Finite-size gap criteria for a qutrit chain with a matrix-product ground state

On an infinite chain with the states |0⟩, |1⟩, |2⟩, Ω has amplitudes ⋯A(s₁)A(s₂)⋯, where
A(0) = [[1,2], [0,1]]
A(1) = [[2,0], [1,2]]
A(2) = [[1,0], [2,0]]
In H = Σhᵢ, each h projects 2 adjacent sites on the kernel of their density matrix in Ω. Bound the bulk gap Δ.

All bounds are rounded outwards (lower ones down, upper ones up). The percentage width comes from the printed bounds, as does the percentage after “at least”, which is rounded down.

The entries of A(s₁)A(s₂) give the 2-site states that occur in Ω:
(1,1): |00⟩ + 4|01⟩ + 5|02⟩ + 2|10⟩ + 4|11⟩ + 2|12⟩ + |20⟩ + 2|21⟩ + |22⟩
(1,2): 4|00⟩ + 4|01⟩ + 4|10⟩ + 2|20⟩
(2,1): |01⟩ + 2|02⟩ + |10⟩ + 4|11⟩ + 5|12⟩ + 2|20⟩ + 4|21⟩ + 2|22⟩
(2,2): |00⟩ + 2|01⟩ + 4|10⟩ + 4|11⟩ + 4|20⟩
They span 4 of 9 dimensions. Products of length 2 span all 2×2 matrices and 3 sites have exactly 4 zero-energy states. So on any longer stretch those differ only by their end indices, and Ω is the infinite chain's only one. The range of h is the orthogonal complement, spanned by these vectors:
|21⟩ − 2|22⟩
|02⟩ − |10⟩ − |11⟩ + |12⟩ + 2|20⟩ − |21⟩ − |22⟩
2|00⟩ − |01⟩ − |10⟩ + |11⟩ − 2|12⟩ + 2|21⟩
2|00⟩ − 3|01⟩ + |02⟩ + 2|10⟩ + |11⟩ + |12⟩ − 2|20⟩ − |21⟩ − |22⟩
2|00⟩ + |01⟩ − 2|02⟩ − 2|10⟩ + 3|11⟩ + |12⟩ − 2|20⟩ − 2|21⟩

H² is H plus anticommutators, and only those of overlapping terms can be negative. Projectors obey {h₁,h₂} ≥ −c(h₁ + h₂), where c² is the largest eigenvalue x < 1 of h₁h₂. Its distinct blocks with such an x above 0:
On the 27 states connected to |000⟩ h₁ and h₂ have ranks 15 and 15; x = 0.710
So c ≤ 0.843: H² ≥ (1 − 2c)H has coefficient −0.686 and fails.

Finite-size criteria. Let εₘ be the least nonzero level of m consecutive terms. Here ε₅ ≥ 0.0956, so for weights wⱼ the translates of (Σwⱼhⱼ)² sum to at least ε₅(Σwⱼ)²H/5, by Cauchy–Schwarz. That sum counts the products of terms n apart with weight qₙ = Σwⱼwⱼ₊ₙ. Compared with q₁H², it lacks only products of commuting terms, which are ≥ 0, and h² = h bounds its excess.
Knabe's flat weights: w = (1, 1, 1, 1, 1), q = (5, 4, 3, 2, 1), so 4H² + H ≥ (5²/5)·0.0956H, which is empty unless ε₅ > 1/5.
Gosset and Mozgunov's j(m + 1 − j): w = (5, 8, 9, 8, 5), q = (259, 224, 154, 80, 25), so 224H² + 35H ≥ (35²/5)·0.0956H, which is empty unless ε₅ > 1/7.

The transfer map E(X) = ΣA(s)XA(s)ᵀ is [[6,2,2,4], [4,5,0,2], [4,0,5,2], [5,2,2,5]] on X₁₁,X₁₂,X₂₁,X₂₂. From (x − 1)(x − 2)(x − 5)(x − 13) = 0 its top eigenvalue is λ = 13, with left eigenvector L = [[7,3], [3,5]] and right R = [[4,3], [3,4]]. The next in modulus is 5, so the correlation length is 1.05.

One site has density matrix [[310,309,169], [309,392,234], [169,234,156]]/858. A single mode Σₓe^(ikx)(Oₓ − ⟨O⟩)Ω is orthogonal to Ω, so Δ is at most its energy f/S, where f and S are the Fourier sums over all x of ⟨O₀†HOₓ⟩ and of the connected Cₓ = ⟨O₀†Oₓ⟩. Cₓ and S come from unrounded values:
O | ⟨O⟩ | C₀, C₁, C₂ | f | k | S | Δ ≤
|0⟩⟨0| | 155/429 | 0.231, −0.0608, −0.00407 | 0.1158 − 0.05262 cos k | 2π/3 | 0.2952 | 0.482
|0⟩⟨1| | 103/286 | 0.327, 0.0548, 0.0203 | 0.183 − 0.00617 cos k | 0 | 0.500 | 0.354
|0⟩⟨2| | 13/66 | 623/4356, 0.0428, 0.0137 | 0.0920 + 0.000875 cos k | 0 | 0.271 | 0.343
|1⟩⟨0| | 103/286 | 0.232, 0.0548, 0.0203 | 0.295 + 0.00331 cos k | 0 | 0.405 | 0.737
|1⟩⟨1| | 196/429 | 0.248, −0.00791, −0.00107 | 0.388 − 0.0350 cos k | π/3 | 0.242 | 1.54
|1⟩⟨2| | 3/11 | 13/121, −43/4719, 79/61347 | 0.164 − 0.0202 cos k | π | 8/63 | 1.46
|2⟩⟨0| | 13/66 | 0.323, 0.0428, 0.0137 | 0.3623 − 0.08799 cos k | 0 | 0.4508 | 0.609
|2⟩⟨1| | 3/11 | 0.382, −43/4719, 79/61347 | 0.4336 − 0.08203 cos k | 0 | 0.3699 | 0.951
|2⟩⟨2| | 2/11 | 18/121, −30/1573, −16/20449 | 0.170 − 0.0274 cos k | π | 214/1155 | 1.07
Optimizing a plane wave of one tensor B that replaces the A's on 1, 2, 3, 4, 5 sites (8, 24, 72, 216, 648 parameters, 2 s) gives Δ ≤ 0.0757, 0.0744, 0.0742, 0.0742, 0.0742 at k = 0.

The lower bounds from each length follow, but no length makes a finite-size criterion positive. A semidefinite program also finds a γ for which H² − γH splits into positive m-term pieces and positive distant products, so Δ ≥ γ.
m | largest matrix | εₘ ≥ | unknowns in the program | γ | seconds
2 | 27 | 0.1573 | 15 | fails (≈ −0.24) | 0.01
3 | 81 | 0.1222 | 276 | 0.0646 | 0.1
4 | 243 | 0.1051 | 3003 | 0.0729 | 8
5 | 729 | 0.0956 | – | not run | 0.5

So 0.0729 ≤ Δ ≤ 0.0742, a width of 1.8% of the upper bound. The level ε₅ exceeds Δ by at least 28%.

Multiplying A(2) by t and rebuilding h gives these brackets, from γ on 3 terms and B on 4 sites:
t | correlation length | Δ
1/3 | 1.33 | 0 to 0.0139
1/2 | 1.26 | 0.00872 to 0.0279
1 | 1.05 | 0.0646 to 0.0742
2 | 0.755 | 0.120 to 0.125
3 | 0.603 | 0.108 to 0.111
So t = 2 has a larger gap than t = 3, despite its longer correlation length.